Ground-state bootstrap of a double well coupled to a harmonic mode

On the whole of ℝ², with ħ = 1, H = ½(p_x² + p_y²) + V and
  V = (x² − 1)² − 0.25x + 0.25(y − x)².
Bound the ground energy E₀ on both sides.

Bounds, including derived ones, are rounded outwards (lower ones down, upper ones up). Widths and growth factors come from the printed numbers, and keep two significant digits.

Expanded, V = x⁴ − 1.75x² − 0.5xy + 0.25y² − 0.25x + 1. The partial derivatives of V are
  V_x = 4x³ − 3.5x − 0.5y − 0.25
  V_y = −0.5x + 0.5y
Stationarity, ⟨[H, O]⟩ = 0, gives
  O = xp_x: ⟨p_x²⟩ = 4⟨x⁴⟩ − 3.5⟨x²⟩ − 0.5⟨xy⟩ − 0.25⟨x⟩
  O = yp_y: ⟨p_y²⟩ = −0.5⟨xy⟩ + 0.5⟨y²⟩
  O = p_x: 4⟨x³⟩ − 3.5⟨x⟩ − 0.5⟨y⟩ − 0.25 = 0
  O = p_y: −0.5⟨x⟩ + 0.5⟨y⟩ = 0
So E₀ = ⟨ε⟩, with ε = 3x⁴ − 3.5x² − xy + 0.5y² − 0.375x + 1.

Every state has ⟨O†O⟩ ≥ 0, and the ground state also has ⟨O†[H, O]⟩ ≥ 0, as O cannot lower its energy. For O = ∂_x + W, with a polynomial W, these are ⟨P⟩ ≥ 0 and ⟨N⟩ ≥ 0, where
  P = xV_x + W² − W_x, N = ½V_xx − 2WV_x + 0.5|∇W|², and likewise in the other variables.

From below:
  O = ∂_x − 0.26 + 0.69x − 0.37y + 0.24x²: P₁ = 4.0576x⁴ + 0.3312x³ − 0.1776x²y − 3.1487x² − 1.0106xy + 0.1369y² − 1.0888x + 0.1924y − 0.6224
  O = ∂_y − 0.16 − 0.38x + 0.58y + 0.15x²: P₂ = 0.0225x⁴ − 0.114x³ + 0.174x²y + 0.0964x² − 0.9408xy + 0.8364y² + 0.1216x − 0.1856y − 0.5544
  ε − 0.5P₁ − 0.5P₂ = 0.95995x⁴ − 0.1086x³ + 0.0018x²y − 1.97385x² − 0.0243xy + 0.01335y² + 0.1086x − 0.0034y + 1.5884
This equals 0.53 + vᵀGv, where the positive pivots of G's Gaussian elimination show that it is a sum of squares:
  v = (y, x², x, 1), G = [0.01335, 0.0009, −0.01215, −0.0017; 0.0009, 0.95995, −0.0543, −1; −0.01215, −0.0543, 0.02615, 0.0543; −0.0017, −1, 0.0543, 1.0584], pivots ≈ 0.013, 0.96, 0.012, 0.016
Hence E₀ ≥ 0.53.

From above:
  O = ∂_x + 1.25 + 0.865x − 0.172y − 1.03x² + 0.136x³: P₃ = 0.018496x⁶ − 0.28016x⁵ + 5.29618x⁴ − 0.046784x³y − 1.4419x³ + 0.35432x²y − 5.734775x² − 0.79756xy + 0.029584y² + 3.9725x − 0.43y + 0.6975
  O = ∂_x + 2.31x − 0.163y + 0.008x² + 0.025x³: N₄ = −0.2x⁶ − 0.064x⁵ − 18.3021875x⁴ + 1.329x³y + 0.0697x³ + 0.008x²y + 22.347378x² + 1.169xy − 0.163y² + 1.19196x − 0.0815y + 0.9313345
  O = ∂_y + 0.155 − 0.766x + 0.686y − 0.136x² + 0.193x³: P₅ = 0.037249x⁶ − 0.052496x⁵ − 0.27718x⁴ + 0.264796x³y + 0.268182x³ − 0.186592x²y + 0.544596x² − 1.550952xy + 0.970596y² − 0.23746x + 0.21266y − 0.661975
  O = ∂_y − 0.162x + 0.688y − 0.001x² − 0.001x³: N₆ = −0.0009955x⁴ + 0.001x³y − 0.000994x³ + 0.001x²y − 0.161512x² + 0.85xy − 0.688y² + 0.000324x + 0.499794
  −ε − 0.0106P₃ − 0.174N₄ − 0.0011P₅ − 1.27N₆ − 0.046V_x + 0.465V_y = 0.0345629685x⁶ + 0.0141634416x⁵ + 0.1300103x⁴ − 0.2323113652x³y − 0.1798762802x³ − 0.0062125408x²y − 0.1231339726x² − 0.2727458168xy + 0.400740754y² + 0.053840186x + 0.274005074y − 1.7919559105
This equals −2.02 + vᵀGv:
  v = (x³, y, x², x, 1), G = [0.0345629685, −0.1161556826, 0.0070817208, 0.0348, −0.0503; −0.1161556826, 0.400740754, −0.0031062704, −0.1363729084, 0.137002537; 0.0070817208, −0.0031062704, 0.0604103, −0.0396381401, −0.102; 0.0348, −0.1363729084, −0.0396381401, 0.0808660274, 0.026920093; −0.0503, 0.137002537, −0.102, 0.026920093, 0.2280440895], pivots ≈ 0.035, 0.010, 0.018, 0.0058, 0.0080
Hence E₀ ≤ 2.02.

Give weight 1 to x and weight 2 to y and each momentum. Both conditions, for all O up to a total weight, and stationarity, for products of two such O, form a semidefinite program in the moments. Its least and greatest ⟨H⟩ bound E₀, and its duals are checked exactly. The width between the bounds is relative to the zero-point energy, E₀ − min V ≈ 1.50.

constraints | free moments | lower | upper | width | seconds
⟨V⟩ with position moments only | 8 | −0.2538 | none | — | 0.01
weight 2, without ⟨O†[H, O]⟩ ≥ 0 | 6 | 0.57 | none | — | 0.01
weight 2 (6 operators) | 7 | 0.57 | 1.60 | 0.69 | 0.03
weight 3 (10 operators) | 15 | 1.204 | 1.53 | 0.22 | 0.05
weight 4 (20 operators) | 24 | 1.24860 | 1.2535 | 0.0033 | 0.2
weight 5 (30 operators) | 42 | 1.2487812 | 1.248801 | 1.3×10⁻⁵ | 0.5
weight 6 (50 operators) | 55 | 1.24878688 | 1.24878691 | 2.0×10⁻⁸ | 2

Trial states give E₀ ≤ 1.295 (Hartree product) and E₀ ≤ 1.24878690 (44 oscillator states a variable). The bootstrap's upper bound passes the first at weight 4.

With constraints left out at weight 4, each bound's distance from the opposite end of the best interval, [1.24878688, 1.24878690], grows by the factor in brackets:

restriction | lower | upper
no product of two momenta | 1.2467 (×11) | 1.330 (×17)
no O above weight 2 mixes variables | 1.2470 (×9.6) | 1.332 (×18)
⟨O†[H, O]⟩ ≥ 0 only to weight 3, stationarity kept | 1.221 (×150) | 1.52 (×58)
no O of weight 4 acts on x | 1.207 (×220) | 1.52 (×58)
no O of weight 4 acts on y | 1.2472 (×8.5) | 1.317 (×14)

The same constraints bound other means. The further columns are uncertified.

mean of | certified at weight 4 | a loose optimum at weight 2, without ⟨O†[H, O]⟩ ≥ 0 | Hartree product state
x | [0.3704, 0.3800] | 0.030 | 0.46
y | [0.3704, 0.3800] | 0.030 | 0.46
x² | [0.6154, 0.6208] | 1.04 | 0.61
y² | [1.0030, 1.0105] | 1.26 | 0.92
xy | [0.3512, 0.3578] | 0.66 | 0.21
x⁴ | [0.7985, 0.8061] | 1.08 | 0.79
p_x² | [0.769, 0.780] | 0.36 | 0.79

The covariance of x and y is in [0.206, 0.221], so they are correlated. The variance of y is at least 0.858, so the dipole sum rule makes its polarizability at least 4 × 0.858² ≥ 2.944. The harmonic approximation min V + ½Σω, with min V ≈ −0.254 and ω ≈ 0.69, 3.04, gives 1.611, which is provably too high.